Ground-state bootstrap of an anharmonic well in a magnetic field

A spinless particle of unit mass and charge moves in ℝ², with ħ = 1, in a uniform field B = 0.5 across the plane. H = ½(p − A)² + V, with A = ½B(−y, x) and
  V = 2(x² + y²) + 0.5(x² + y²)² + x²y².
Bound the ground energy E₀ on both sides.

Bounds, including those on trial energies, are rounded outwards (lower ones down, upper ones up). Widths and growth factors come from the printed numbers, and keep two significant digits.

Expanded,
  H = 0.5p_x² + 0.5p_y² − 0.25xp_y + 0.25yp_x + 0.5x⁴ + 2x²y² + 0.5y⁴ + 2.03125x² + 2.03125y².
Means are averaged over the symmetries (x, y) → (−x, −y); y → −y with complex conjugation; (x, y) → (y, −x). The equations of motion are
  i[H, x] = p_x + 0.25y
  i[H, y] = p_y − 0.25x
  i[H, p_x] = 0.25p_y − 2x³ − 4xy² − 4.0625x
  i[H, p_y] = −0.25p_x − 4x²y − 2y³ − 4.0625y
and stationarity gives
  O = xp_x: (16⟨p_x²⟩ + 4⟨xp_y⟩ + 4⟨yp_x⟩ − 32⟨x⁴⟩ − 64⟨x²y²⟩ − 65⟨x²⟩)/16 = 0
  O = yp_y: (16⟨p_y²⟩ − 4⟨xp_y⟩ − 4⟨yp_x⟩ − 64⟨x²y²⟩ − 32⟨y⁴⟩ − 65⟨y²⟩)/16 = 0
No operator lowers the ground energy, so ⟨O†[H, O]⟩ ≥ 0:
  O = x − iy: −⟨xp_y⟩ + ⟨yp_x⟩ + 0.25⟨x²⟩ + 0.25⟨y²⟩ + 1 ≥ 0
  O = p_x + ip_y: (−4⟨p_x²⟩ − 4⟨p_y²⟩ + 32⟨x³p_y⟩ − 64⟨x²yp_x⟩ + 64⟨xy²p_y⟩ − 32⟨y³p_x⟩ + 65⟨xp_y⟩ − 65⟨yp_x⟩ + 80⟨x²⟩ + 80⟨y²⟩ + 65)/16 ≥ 0
  O = p_x − ip_y: (4⟨p_x²⟩ + 4⟨p_y²⟩ − 32⟨x³p_y⟩ + 64⟨x²yp_x⟩ − 64⟨xy²p_y⟩ + 32⟨y³p_x⟩ − 65⟨xp_y⟩ + 65⟨yp_x⟩ + 80⟨x²⟩ + 80⟨y²⟩ + 65)/16 ≥ 0
  O = p_x − ix: (−32⟨p_x²⟩ + 8⟨xp_y⟩ − 8⟨yp_x⟩ − 64⟨x⁴⟩ − 128⟨x²y²⟩ − 34⟨x²⟩ + 64⟨y²⟩ + 81)/32 ≥ 0
  O = p_y − iy: (−32⟨p_y²⟩ + 8⟨xp_y⟩ − 8⟨yp_x⟩ − 128⟨x²y²⟩ − 64⟨y⁴⟩ + 64⟨x²⟩ − 34⟨y²⟩ + 81)/32 ≥ 0
Products of x and p are Weyl-ordered.

The lowest Landau level and V ≥ 0 give E₀ ≥ 0.25. With mixed moments, H equals 2.11 + 1.016x²y² + Σ v†Gv, where the positive pivots of G's Gaussian elimination show that it is a sum of squares:
  v = (y², x², 1), G = [0.5, 0.492, −0.224375; 0.492, 0.5, −0.224375; −0.224375, −0.224375, 0.11], pivots ≈ 0.50, 0.016, 0.0085
    v†Gv = 0.5x⁴ + 0.984x²y² + 0.5y⁴ − 0.44875x² − 0.44875y² + 0.11
  v = (p_y, ip_x, iy, x), G = [0.5, −0.056, −1.11, −0.125; −0.056, 0.5, 0.125, 1.11; −1.11, 0.125, 2.48, 0.278; −0.125, 1.11, 0.278, 2.48], pivots ≈ 0.50, 0.49, 0.016, 0.016
    v†Gv = 0.5p_x² + 0.5p_y² − 0.25xp_y + 0.25yp_x + 2.48x² + 2.48y² − 2.22
So E₀ ≥ 2.11.

By themselves, squares O†O with O above weight 2 add nothing, since their leading terms can't cancel. They count in the rows that impose both ⟨O†O⟩ ≥ 0 and ⟨O†[H, O]⟩ ≥ 0. The weights are 1 for x and y and 2 for each momentum. The table has the least and greatest ⟨H⟩ that the constraints allow, for all O up to a weight, from exactly checked semidefinite duals. The width between them is relative to E₀ − min V ≈ 2.26.

constraints | free moments | lower | upper | width | seconds
squares only | 5 | 2.12 | none | — | 0.01
both, weight 2 | 5 | 2.12 | 2.45 | 0.15 | 0.03
both, weight 3 | 10 | 2.25790 | 2.2641 | 0.0027 | 0.04
both, weight 4 | 16 | 2.25818443 | 2.258212 | 1.2×10⁻⁵ | 0.1
both, weight 5 | 25 | 2.25818497 | 2.25818499 | 8.8×10⁻⁹ | 0.3

A trial state with 46 oscillator states a mode gives E₀ ≤ 2.25818498. With constraints left out at weight 3, each bound's distance from the opposite end of the best interval, [2.25818497, 2.25818498], grows by the factor in brackets:

restriction | lower | upper
momenta appear in no product | 2.2565 (×5.9) | 2.45 (×32)
no O above weight 2 mixes variables | 2.214 (×160) | 2.318 (×10)
⟨O†[H, O]⟩ ≥ 0 only to weight 2, stationarity kept | 2.12 (×480) | 2.45 (×32)
⟨O†O⟩ only to weight 2 | 2.12 (×480) | 2.45 (×32)

With ⟨H⟩ at most the trial state's energy, the constraints bound other means, beside uncertified values.

mean of | certified at weight 3 | an optimum with squares only
L = xp_y − yp_x | [−0.00012, 0.00024] | 0 within 10⁻⁴
x² + y² | [0.40789, 0.40827] | 0.45
(x² + y²)² | [0.3210, 0.3225] | 0.20

The trial states (x + iy)ᵐ exp(−(x² + y²)/4v) have energies
  m = 0: 0.25/v + 4.0625v + 5v² ≤ 2.263 at v = 0.2
  m = 1: 0.5/v − 0.25 + 8.125v + 15v² ≤ 4.467 at v = 0.19
At B = 0, weight 3 and a trial state put the ground energy in [2.24512, 2.24542], so the diamagnetic shift is in [0.012764, 0.013065]. In other fields, at weight 3:

B | E₀ | ⟨xp_y − yp_x⟩
0.25 | [2.2483, 2.2546] | [−0.0013, 0.0015]
0.75 | [2.2737, 2.2798] | [−0.0011, 0.0017]
1 | [2.2958, 2.3017] | [−0.0010, 0.0017]